Ground state of a quantum tree with eight Dirichlet ends

The wires are AB, AC, AD, DE, DF, EH, FG, FI, IJ, IL, JK, CO, CO, EO, HO, HO, JO, LO, LO of length 1. On each, the Hamiltonian is −d²/dx². At an end marked O, ψ = 0. At the vertices A to L, ψ is continuous and its outgoing slopes add up to zero. Bound the lowest level λ₁.

Bounds are rounded outwards (lower ones down, upper ones up), and the tabulated energies are rounded up. Gaps come from the printed bounds.

The total length is 19, and cutting AB, FG or JK would isolate a part from O, so rearrangement onto an interval with one free end gives λ₁ ≥ π²/1444 ≥ 0.00683.

The torsion function w solves −w″ = 1. Its vertex values, named after the vertices, obey Σ(own − neighbour's)/ℓ = Σℓ/2, summed over a vertex's wires, of lengths ℓ:

6A − 2B − 2C − 2D = 3
−2A + 2B = 1
−2A + 6C = 3
−2A + 6D − 2E − 2F = 3
−2D + 6E − 2H = 3
−2D + 6F − 2G − 2I = 3
−2F + 2G = 1
−2E + 6H = 3
−2F + 6I − 2J − 2L = 3
−2I + 6J − 2K = 3
−2J + 2K = 1
−2I + 6L = 3

So (A, B, C, D, E, F, G, H, I, J, K, L) = (2253, 2528, 1026, 2380, 1305, 2757, 3032, 710, 2034, 1567, 1842, 953)/550.

wire | ℓ | w, with x from the first end | maximum | ∫w | ∫w²
AB | 1 | 2253/550 + x − x²/2 | 4.596 at B | 4.430 | 19.64
AC | 1 | 2253/550 − 476x/275 − x²/2 | 4.096 at A | 3.064 | 9.81
AD | 1 | 2253/550 + 201x/275 − x²/2 | 4.363 at x = 201/275 | 4.295 | 18.45
DE | 1 | 238/55 − 16x/11 − x²/2 | 4.327 at D | 103/30 | 12.11
DF | 1 | 238/55 + 326x/275 − x²/2 | 5.013 at F | 4.753 | 22.63
EH | 1 | 261/110 − 32x/55 − x²/2 | 2.373 at E | 1.915 | 3.77
FG | 1 | 2757/550 + x − x²/2 | 5.513 at G | 5.346 | 28.60
FI | 1 | 2757/550 − 224x/275 − x²/2 | 5.013 at F | 4.439 | 19.85
IJ | 1 | 1017/275 − 96x/275 − x²/2 | 3.698 at I | 3.357 | 11.33
IL | 1 | 1017/275 − 403x/275 − x²/2 | 3.698 at I | 2.799 | 8.16
JK | 1 | 1567/550 + x − x²/2 | 3.349 at K | 3.182 | 10.15
CO | 1 | 513/275 − 751x/550 − x²/2 | 1.865 at C | 1.016 | 1.32
CO | 1 | 513/275 − 751x/550 − x²/2 | 1.865 at C | 1.016 | 1.32
EO | 1 | 261/110 − 103x/55 − x²/2 | 2.373 at E | 1.270 | 2.08
HO | 1 | 71/55 − 87x/110 − x²/2 | 1.291 at H | 0.729 | 0.67
HO | 1 | 71/55 − 87x/110 − x²/2 | 1.291 at H | 0.729 | 0.67
JO | 1 | 1567/550 − 646x/275 − x²/2 | 2.849 at J | 1.508 | 2.95
LO | 1 | 953/550 − 339x/275 − x²/2 | 1.733 at L | 0.950 | 1.15
LO | 1 | 953/550 − 339x/275 − x²/2 | 1.733 at L | 0.950 | 1.15

For a positive function, the least value of −w″/w is a lower bound (Barta), so λ₁ ≥ 1/max w ≥ 0.1813. As a trial state, w gives λ₁ ≤ ∫w/∫w² ≈ 49.18/175.8, at most 0.2798.

Grounding one more vertex (ψ = 0 there) gives a lowest level of at most λ₂. The new torsion function peaks at 4.165 for A, 77/16 for B, 5.102 for C, 27/10 for D, 4.631 for E, 28/9 for F, 3.797 for G, 5.315 for H, 3.869 for I, 4.568 for J, 5.069 for K and 4.886 for L. With D grounded it has A = 3/2, B = 2, C = 1, E = 3/4, F = 11/5, G = 27/10, H = 3/4, I = 12/5, J = 11/5, K = 27/10, L = 13/10 and peaks at G and at K, so Barta gives λ₂ ≥ 0.370.

With more digits, the energy of w is 49.1806/175.833 ≈ 0.2797, and its variance is 19/175.833 − 0.2797² ≈ 0.02982. Temple's bound is 0.2797 − 0.02982/(0.37 − 0.2797), which leaves nothing. Each further step solves −v″ = w and replaces w by v. The table gives its energy and variance, and Temple's bound both with λ₂ ≥ 0.37 and with λ₂ ≥ 0.559, which an exact count of levels proves.

step | upper | variance | lower, with 0.37 | with 0.559 | smaller gap/upper | time so far
1 | 0.2798 | 0.02982 | no bound | 0.1729 | 38% | <1 ms
2 | 0.26656 | 0.00052 | 0.2615 | 0.2647 | 0.70% | 3 ms
3 | 0.2660502 | 2.59×10⁻⁵ | 0.265801 | 0.265961 | 0.034% | 6 ms
4 | 0.2660169 | 1.98×10⁻⁶ | 0.2659978 | 0.2660101 | 0.0026% | 8 ms